Bounds on the magnetization curve of the spin-1 Heisenberg antiferromagnet on a 2/9-depleted kagome lattice, J = (2/3, 1, 1/3)

Spins 1 sit on an infinite kagome lattice with 2/9 of its sites removed. Its 2D cell has seven sites (A, B1 to B4, C1, C2), and C1(0,1) is C1 shifted by (0,1) cells. Each cell's ten bonds form three symmetry classes:
class 1, J₁ = 2/3: A–B1, A–B2, A–B3, A–B4 (making four-arm stars)
class 2, J₂ = 1: B1–C1, B2–C2, B3–C1(0,1), B4–C2(1,−1) (making three-site paths)
class 3, J₃ = 1/3: B1–B2, B3–B4 (making dimers)
H = Σ J Sᵢ·Sⱼ − h Σ Sᶻᵢ counts each bond once, with ħ = 1. Bound the ground-state energy per site e at every h ≥ 0, and the field h* at which all spins become polarized.

Decimal bounds and ranges are rounded outwards (lower ends down, upper ends up). Gaps and the trial energy's size come from the rounded bounds.

Let c₁, c₂, c₃ be the mean of ⟨S·S⟩ over each class, and m that of ⟨Sᶻ⟩, which by site letter is m = (1/7)m(A) + (4/7)m(B) + (2/7)m(C). Then e = (8/21)c₁ + (4/7)c₂ + (2/21)c₃ − hm. A piece with total spin T has Tᶻ ≤ T, so any rising line under its levels, plotted against T, is an operator inequality in Tᶻ. Averaged over the piece's symmetry copies, it holds for these means in any state. S₁, S₂, … are a piece's spins as listed, and a sum of spins shares its letter with its quantum number.

The bond A–B1 has levels −2, −1, 1 at T = 0, 1, 2, so c₁ ≥ max[−2, m(A) + m(B) − 2, 2m(A) + 2m(B) − 3].
The bond B1–C1 likewise gives c₂ ≥ max[−2, m(B) + m(C) − 2, 2m(B) + 2m(C) − 3].
The bond B1–B2 likewise gives c₃ ≥ max[−2, 2m(B) − 2, 4m(B) − 3].
(a) On the triangle {A, B1, B2}, T = S₁+S₂+S₃ gives S₁·S₂ + S₁·S₃ + S₂·S₃ = (1/2)T(T+1) − 3. Its lowest level for each T is −3, −2, 0, 3 at T = 0, 1, 2, 3, and Tᶻ averages to m(A) + 2m(B). So
  2c₁ + c₃ ≥ max[−3, m(A) + 2m(B) − 3, 2m(A) + 4m(B) − 4, 3m(A) + 6m(B) − 6].
(b) On the two-arm star {C1, B1, B3(0,−1)}, K = S₂+S₃ and T = S₁+K give S₁·K = (1/2)T(T+1) − (1/2)K(K+1) − 1. Its lowest level for each T is −2, −3, −1, 2 at T = 0, 1, 2, 3, and Tᶻ averages to 2m(B) + m(C). So
  2c₂ ≥ max[−3, 4m(B) + 2m(C) − 5, 6m(B) + 3m(C) − 7].
(c) On the bow tie {A, B1, B2, B3, B4}, K = S₂+S₃, L = S₄+S₅, M = K+L and T = S₁+M give 2S₁·M + S₄·S₅ + S₂·S₃ = T(T+1) − M(M+1) + (1/2)L(L+1) + (1/2)K(K+1) − 6. Its lowest level for each T is −7, −8, −8, −8, 0, 10 at T = 0, 1, 2, 3, 4, 5, and Tᶻ averages to m(A) + 4m(B). So
  8c₁ + 2c₃ ≥ max[−8, 8m(A) + 32m(B) − 32, 10m(A) + 40m(B) − 40].

Minimizing e under these, with c₁ ≤ 1, c₂ ≤ 1, c₃ ≤ 1, |m(A)| ≤ 1, |m(B)| ≤ 1 and |m(C)| ≤ 1, gives a broken line:
h | optimal c₁, c₂, c₃ | optimal m(A), m(B), m(C) | e ≥
0 to 2 | −5/4, −3/2, 1 | 1/4, 1/2, 0 | −26/21 − (9/28)h
2 to 8/3 | −5/4, −1, 1 | 1/4, 1/2, 1/2 | −20/21 − (13/28)h
8/3 to 10/3 | −1, −1, 1 | 1/2, 1/2, 1/2 | −6/7 − (1/2)h
10/3 to 4 | −1/2, −1/2, 1 | 1/2, 3/4, 1/2 | −8/21 − (9/14)h
above 4 | 1, 1, 1 | 1, 1, 1 | 22/21 − h
As e is concave in h, and its slope is at least −1, only the corners need proof, each by a positive combination of the inequalities:
  h = 0: e = (4/7)c₂ + (2/21)(4c₁ + c₃) ≥ −6/7 − 8/21 = −26/21
  h = 2: e = (4/7)(c₂ − m(B) − m(C)) + (1/14)(−c₃) + (1/7)(2c₁ + c₃ − 2m(A) − 4m(B)) + (1/42)(4c₁ + c₃) ≥ −8/7 − 1/14 − 4/7 − 2/21 = −79/42
  h = 8/3: e = (8/21)(c₂ − m(B) − m(C)) + (4/21)(c₂ − 2m(B) − 2m(C)) + (2/21)(−c₃) + (4/21)(2c₁ + c₃ − 2m(A) − 4m(B)) ≥ −16/21 − 4/7 − 2/21 − 16/21 = −46/21
  h = 10/3: e = (2/21)(c₁ − 2m(A) − 2m(B)) + (8/21)(c₂ − 2m(B) − 2m(C)) + (1/21)(−c₃) + (1/7)(2c₁ + c₃ − 2m(A) − 4m(B)) + (4/21)(c₂ − 2m(B) − m(C)) ≥ −2/7 − 8/7 − 1/21 − 4/7 − 10/21 = −53/21
  h = 4: e = (4/7)(c₂ − 2m(B) − 2m(C)) + (2/21)(−c₃) + (4/21)(2c₁ + c₃ − 3m(A) − 6m(B)) ≥ −12/7 − 2/21 − 8/7 = −62/21

Trial states give upper bounds. In the cone state the spins have azimuth 0° at A, 180° at B1, 180° at B2, 180° at B3, 180° at B4, 0° at C1, 0° at C2 in every cell, and one polar angle θ. So e ≤ −(6/7) sin²θ + (22/21) cos²θ − h cos θ, which is least at cos θ = (21/80)h, up to 1.
State 1 has A, C1 and C2 down and the rest up: c₁ = −1, c₂ = −1, c₃ = 1 and m = 1/7, so e ≤ −6/7 − (1/7)h.
State 2 has all spins up: c₁ = 1, c₂ = 1, c₃ = 1 and m = 1, so e ≤ 22/21 − h.

The pieces are added one at a time below. Gaps are relative to 0.857, the size of the trial energy at h = 0. The last column is what the inequalities allow once e is at most the trial energy, before that is rounded.
h | e ≥ from bonds | with (a) | with (b) | with (c) | e ≤ | gap | m over its saturated value
0 | −2.096 | −1.810 | −1.524 | −1.239 | −0.857 (state 1) | 45% | ≤ 0.50
1 | −2.096 | −1.810 | −1.667 | −1.560 | −1.000 (state 1) | 65% | ≤ 0.66
2 | −2.143 | −1.905 | −1.905 | −1.881 | −1.382 (cone) | 58% | 0.07 to 0.79
3 | −2.572 | −2.381 | −2.358 | −2.358 | −2.038 (cone) | 37% | 0.26 to 0.92

Above h = 4 the lower bound equals the polarized state's energy, so h* ≤ 4. The cone is lower than that state up to h = 80/21. Small tilts εu, with u = 2, −1, −1, −1, −1, 1, 1 on A, B1, B2, B3, B4, C1, C2, do better. As Σ(uᵢ − uⱼ)² is 36, 16 and 0 by class, they change a cell's energy by ε²/2 times hΣSᵢuᵢ² − ΣJSᵢSⱼ(uᵢ − uⱼ)² = 10h − 40, which is negative for h < 4. So h* = 4 exactly.